Moments of a positive wave function for a quadratic-plus-sextic potential on the half-line

(a) A particle on the half-line x > 0, with ψ(0) = 0, has H = −d²/dx² + V with V = x⁶ − 4x² (ħ²/2m = 1). E₀ is its lowest energy. Enclose E₀ by the method of Handy and Bessis, with no trial state.
(b) As in (a), with V = x⁶ − 6x².
(c) As in (a), with V = x⁶ − 10x².

Bounds are rounded outwards (lower ones down, upper ones up). Gaps and percentages come from the rounded numbers as printed.

(a) Writing ψ = xf(x) makes f a radial function in 3 dimensions, with ∇²f = f″ + 2f′/x and weight x².

The lowest eigenfunction f is positive, so μₙ = (x²ⁿ e^(−x⁴/4), f) are moments of a positive measure; set μ₀ = 1. Moving H onto the test function gives Eμₙ = (H(x²ⁿ e^(−x⁴/4)), f), which fixes each next moment.

Eμ₀ = μ₁ gives μ₁ = E. Now μ₁ ≥ 0, that is E ≥ 0.

Eμ₁ = 5μ₂ − 6μ₀ gives μ₂ = (E² + 6)/5. By Cauchy–Schwarz, μ₀μ₂ − μ₁² ≥ 0, that is 3 − 2E² ≥ 0. Its real zeros are near −1.22 and 1.2247. It is negative for E ≥ 1.23, so E₀ < 1.23.

Eμ₂ = 9μ₃ − 20μ₁ gives μ₃ = (E³ + 106E)/45. By Cauchy–Schwarz, μ₁μ₃ − μ₂² ≥ 0, that is −2E⁴ + 211E² − 162 ≥ 0. Its real zeros are near −10.2, −0.879, 0.8795 and 10.2. It is negative on [0, 0.87], so E₀ > 0.87.

Eμ₃ = 13μ₄ − 42μ₂ gives μ₄ = (E⁴ + 484E² + 2268)/585. By Cauchy–Schwarz, μ₂μ₄ − μ₃² ≥ 0, that is −2E⁶ + 827E⁴ − 49760E² + 61236 ≥ 0. Its real zeros are near −18.5, −8.46, −1.12, 1.1211, 8.46 and 18.5. It is negative on [1.13, 1.23], so E₀ < 1.13.

So 0.870 ≤ E₀ ≤ 1.130, a gap of 6.4% of the zero-point energy (4.09). Numerically (uncertified) E₀ ≈ 1.0058. On the same scale the lower bounds 0.000 and 0.870 miss it by 25% and 3.3%, and the upper bounds 1.230 and 1.130 by 5.5% and 3.0%.

(b) Eμ₀ = −μ₁ gives μ₁ = −E. Now μ₁ ≥ 0, that is E ≤ 0.

Eμ₁ = 3μ₂ − 6μ₀ gives μ₂ = (6 − E²)/3. By Cauchy–Schwarz, μ₀μ₂ − μ₁² ≥ 0, that is 3 − 2E² ≥ 0. Its real zeros are near −1.2247 and 1.22. It is negative for E ≤ −1.23, so E₀ > −1.23.

Eμ₂ = 7μ₃ − 20μ₁ gives μ₃ = (−E³ − 54E)/21. By Cauchy–Schwarz, μ₁μ₃ − μ₂² ≥ 0, that is −2E⁴ + 123E² − 126 ≥ 0. Its real zeros are near −7.78, −1.02081, 1.02 and 7.78. It is negative on [−1.02, 0], so E₀ < −1.02.

Eμ₃ = 11μ₄ − 42μ₂ gives μ₄ = (−E⁴ − 348E² + 1764)/231. By Cauchy–Schwarz, μ₂μ₄ − μ₃² ≥ 0, that is −2E⁶ + 603E⁴ − 29520E² + 37044 ≥ 0. Its real zeros are near −15.5, −7.73, −1.13519, 1.14, 7.73 and 15.5. It is negative on [−1.23, −1.136], so E₀ > −1.136.

So −1.136 ≤ E₀ ≤ −1.020, a gap of 2.5% of the zero-point energy (4.57). Numerically (uncertified) E₀ ≈ −1.0884. On the same scale the lower bounds −1.230 and −1.136 miss it by 3.1% and 1.0%, and the upper bounds 0.000 and −1.020 by 24% and 1.5%.

(c) Eμ₀ = −5μ₁ gives μ₁ = −E/5. Now μ₁ ≥ 0, that is E ≤ 0.

Eμ₁ = −6μ₀ − μ₂ gives μ₂ = (E² − 30)/5. By Cauchy–Schwarz, μ₀μ₂ − μ₁² ≥ 0, that is 2E² − 75 ≥ 0. Its real zeros are near −6.1237 and 6.12. It is negative on [−6.12, 0], so E₀ < −6.12.

Eμ₂ = 3μ₃ − 20μ₁ gives μ₃ = (E³ − 50E)/15. By Cauchy–Schwarz, μ₁μ₃ − μ₂² ≥ 0, that is −2E⁴ + 115E² − 1350 ≥ 0. Its real zeros are near −6.40789, −4.05, 4.05 and 6.41. It is negative for E ≤ −6.408, so E₀ > −6.408.

Eμ₃ = 7μ₄ − 42μ₂ gives μ₄ = (E⁴ + 76E² − 3780)/105. By Cauchy–Schwarz, μ₂μ₄ − μ₃² ≥ 0, that is −2E⁶ + 419E⁴ − 17840E² + 170100 ≥ 0. Its real zeros are near −12.5, −6.33877, −3.69, 3.69, 6.34 and 12.5. It is negative on [−6.338, −6.12], so E₀ < −6.338.

So −6.408 ≤ E₀ ≤ −6.338, a gap of 1.2% of the zero-point energy (5.81). Numerically (uncertified) E₀ ≈ −6.3601. On the same scale the lower bound misses it by 0.82%, and the upper bounds 0.000, −6.120 and −6.338 by 109%, 4.1% and 0.38%.